Ground-state bootstrap of a loop of three Josephson junctions

Superconducting islands 1 and 2 and the ground, 0, are joined by the junctions 1–0, 1–2 (area 0.75, flux phase π/2) and 2–0. A junction of the default area, 1, has capacitance C and Josephson energy 1, in units of e²/2C. A further capacitance C joins 1–2. H = 4nᵀc⁻¹n + V, where c is the capacitance matrix in units of C, nⱼ = −i ∂/∂φⱼ counts Cooper pairs, with no cut-off, and
  V = −cos φ₁ − cos φ₂ + 0.75 sin(φ₁ − φ₂).
Bound the ground energy E₀ on both sides.

Bounds, including derived ones, are rounded outwards (lower ones down, upper ones up). Gaps and growth factors come from the printed numbers.

Here c = [2.75, −1.75; −1.75, 2.75], so the charging energy is (22n₁² + 28n₁n₂ + 22n₂²)/9. The ground state is invariant under (φ₁, φ₂) → (−φ₂, −φ₁). For an angle θ, write i[H, θ] = 2κm with [θ, m] = i, and V′ = i[m, V]. The stationarity of m sin tθ is the recursion 2κt⟨m cos tθ m⟩ = ⟨V′ sin tθ⟩ − ½κt³⟨cos tθ⟩. For instance, at t = 1:
  θ = φ₁: κ = 22/9, m = (11n₁ + 7n₂)/11, V′ = (11 sin φ₁ + 7 sin φ₂ + 3 cos(φ₁ − φ₂))/11
    ⟨m cos θ m⟩ = (99 − 242⟨cos φ₁⟩ + 27⟨sin φ₂⟩ − 99⟨cos 2φ₁⟩ − 63⟨cos(φ₁ + φ₂)⟩ + 63⟨cos(φ₁ − φ₂)⟩ + 27⟨sin(2φ₁ − φ₂)⟩)/968
  θ = φ₁ − φ₂: κ = 16/9, m = 0.5n₁ − 0.5n₂, V′ = 0.5 sin φ₁ − 0.5 sin φ₂ + 0.75 cos(φ₁ − φ₂)
    ⟨m cos θ m⟩ = (18⟨cos φ₁⟩ + 18⟨cos φ₂⟩ − 64⟨cos(φ₁ − φ₂)⟩ − 18⟨cos(2φ₁ − φ₂)⟩ − 18⟨cos(φ₁ − 2φ₂)⟩ + 27⟨sin(2φ₁ − 2φ₂)⟩)/256

For a real periodic F, H is the local energy ε = (H exp F)/exp F plus a positive form in the operators ∂ⱼ − ∂ⱼF. Take
  F = 0.27 cos φ₁ + 0.27 cos φ₂ − 0.27 sin(φ₁ − φ₂)
  ∂₁F = −0.27 sin φ₁ − 0.27 cos(φ₁ − φ₂)
  ∂₂F = −0.27 sin φ₂ + 0.27 cos(φ₁ − φ₂)
  ε = −0.243 − 0.34 cos φ₁ + 0.0648 sin φ₁ − 0.34 cos φ₂ − 0.0648 sin φ₂ + 0.0891 cos 2φ₁ + 0.1134 cos(φ₁ + φ₂) − 0.1134 cos(φ₁ − φ₂) + 0.27 sin(φ₁ − φ₂) + 0.0891 cos 2φ₂ − 0.0648 sin(2φ₁ − φ₂) − 0.0648 sin(φ₁ − 2φ₂) − 0.0648 cos(2φ₁ − 2φ₂)
A sum of squares proves ε ≥ −0.95, so E₀ ≥ −0.95. With more harmonics,
  F = 0.33 cos φ₁ + 0.33 cos φ₂ − 0.01 cos 2φ₁ − 0.01 cos(φ₁ + φ₂) + 0.03 cos(φ₁ − φ₂) − 0.29 sin(φ₁ − φ₂) − 0.01 cos 2φ₂
  ε = (−30882 − 15552 cos φ₁ + 7656 sin φ₁ − 15552 cos φ₂ − 7656 sin φ₂ + 3179 cos 2φ₁ + 8142 cos(φ₁ + φ₂) − 10590 cos(φ₁ − φ₂) + 21100 sin(φ₁ − φ₂) + 3179 cos 2φ₂ − 1452 cos 3φ₁ − 2112 cos(2φ₁ + φ₂) + 1716 cos(2φ₁ − φ₂) − 7656 sin(2φ₁ − φ₂) − 2112 cos(φ₁ + 2φ₂) + 1716 cos(φ₁ − 2φ₂) − 7656 sin(φ₁ − 2φ₂) − 1452 cos 3φ₂ + 44 cos 4φ₁ + 72 cos(3φ₁ + φ₂) − 48 cos(3φ₁ − φ₂) + 464 sin(3φ₁ − φ₂) + 92 cos(2φ₁ + 2φ₂) − 6712 cos(2φ₁ − 2φ₂) − 1392 sin(2φ₁ − 2φ₂) + 72 cos(φ₁ + 3φ₂) − 48 cos(φ₁ − 3φ₂) + 464 sin(φ₁ − 3φ₂) + 44 cos 4φ₂)/90000
Now ε ≥ −0.77, so E₀ ≥ −0.77.

At level L, an operator O combines products of up to L of V's exponentials, and of up to L − 1 with one nⱼ. Every state has ⟨O†O⟩ ≥ 0, and the ground state is stationary and has ⟨O†[H, O]⟩ ≥ 0 too. The least and greatest ⟨H⟩ that they allow bound E₀, by exactly checked semidefinite duals. The gap is from the lower bound to the best trial energy, relative to the energy gained from V, −E₀ ≈ 0.547.

L | operators | lower, from ⟨O†O⟩ alone | lower | upper | gap | seconds
1 | 9 | −0.797 | −0.662 | none | 0.21 | 0.08
2 | 33 | −0.561 | −0.54733 | 0.312 | 0.0010 | 0.5
3 | 75 | −0.54705 | −0.546757023 | 0.008 | 1.4×10⁻⁷ | 4

Trial states give E₀ ≤ −0.410 (a product state) and E₀ ≤ −0.546756947 (all |nⱼ| ≤ 15). The bootstrap's upper bound can't pass about −0.36, the ground energy with n shifted by (1/3, 1/3), whose commutators are the same. With constraints left out at level 2:

restriction | lower | distance from the best trial energy grows by
no exponential multiplies an nⱼ | −0.568 | ×37
only multiples of one term's angle | −0.5492 | ×4.3
⟨O†[H, O]⟩ ≥ 0 only at level 1, stationarity kept | −0.559 | ×21
no product of two exponentials | −0.574 | ×48
no new operator uses φ₁ − φ₂ | −0.568 | ×37

The constraints bound other means too. The last two columns are uncertified.

mean of | certified at level 2, with ⟨H⟩ ≤ the trial energy | an optimum of ⟨O†O⟩ ≥ 0 at level 1 | product state
cos φ₁ | [0.375, 0.391] | 0.47 | 0.38
sin(φ₁ − φ₂) | [−0.387, −0.367] | −0.44 | −0.075
n₁² | [0.148, 0.162] | 0.15 | 0.082
n₁n₂ | [−0.0870, −0.0777] | −0.077 | 0 within 10⁻⁴
cos(φ₁ − φ₂) | [0.199, 0.217] | 0.29 | 0.13

O = cos φ₁ + 0.9 sin φ₁ − cos φ₂ + 0.9 sin φ₂ has zero mean, ⟨O[H, O]⟩ ≤ 5.932 and ⟨O²⟩ ≥ 2.164, so E₁ − E₀ ≤ 2.742 (diagonalization gives 1.832). With a flux phase of 0 on junction 1–2 instead, level 2 and a trial state put E₀ in [−0.6881, −0.6869], lower by at least 0.140. With a flux phase of π on junction 1–2 instead, level 2 and a trial state put E₀ in [−0.37489, −0.37468], higher by at least 0.171. Second-order perturbation theory gives −0.5673, which is provably too low. The harmonic approximation min V + ½Σω, with min V ≈ −2.3889 and ω ≈ 1.930, 2.674, gives −0.0869, which is provably too high.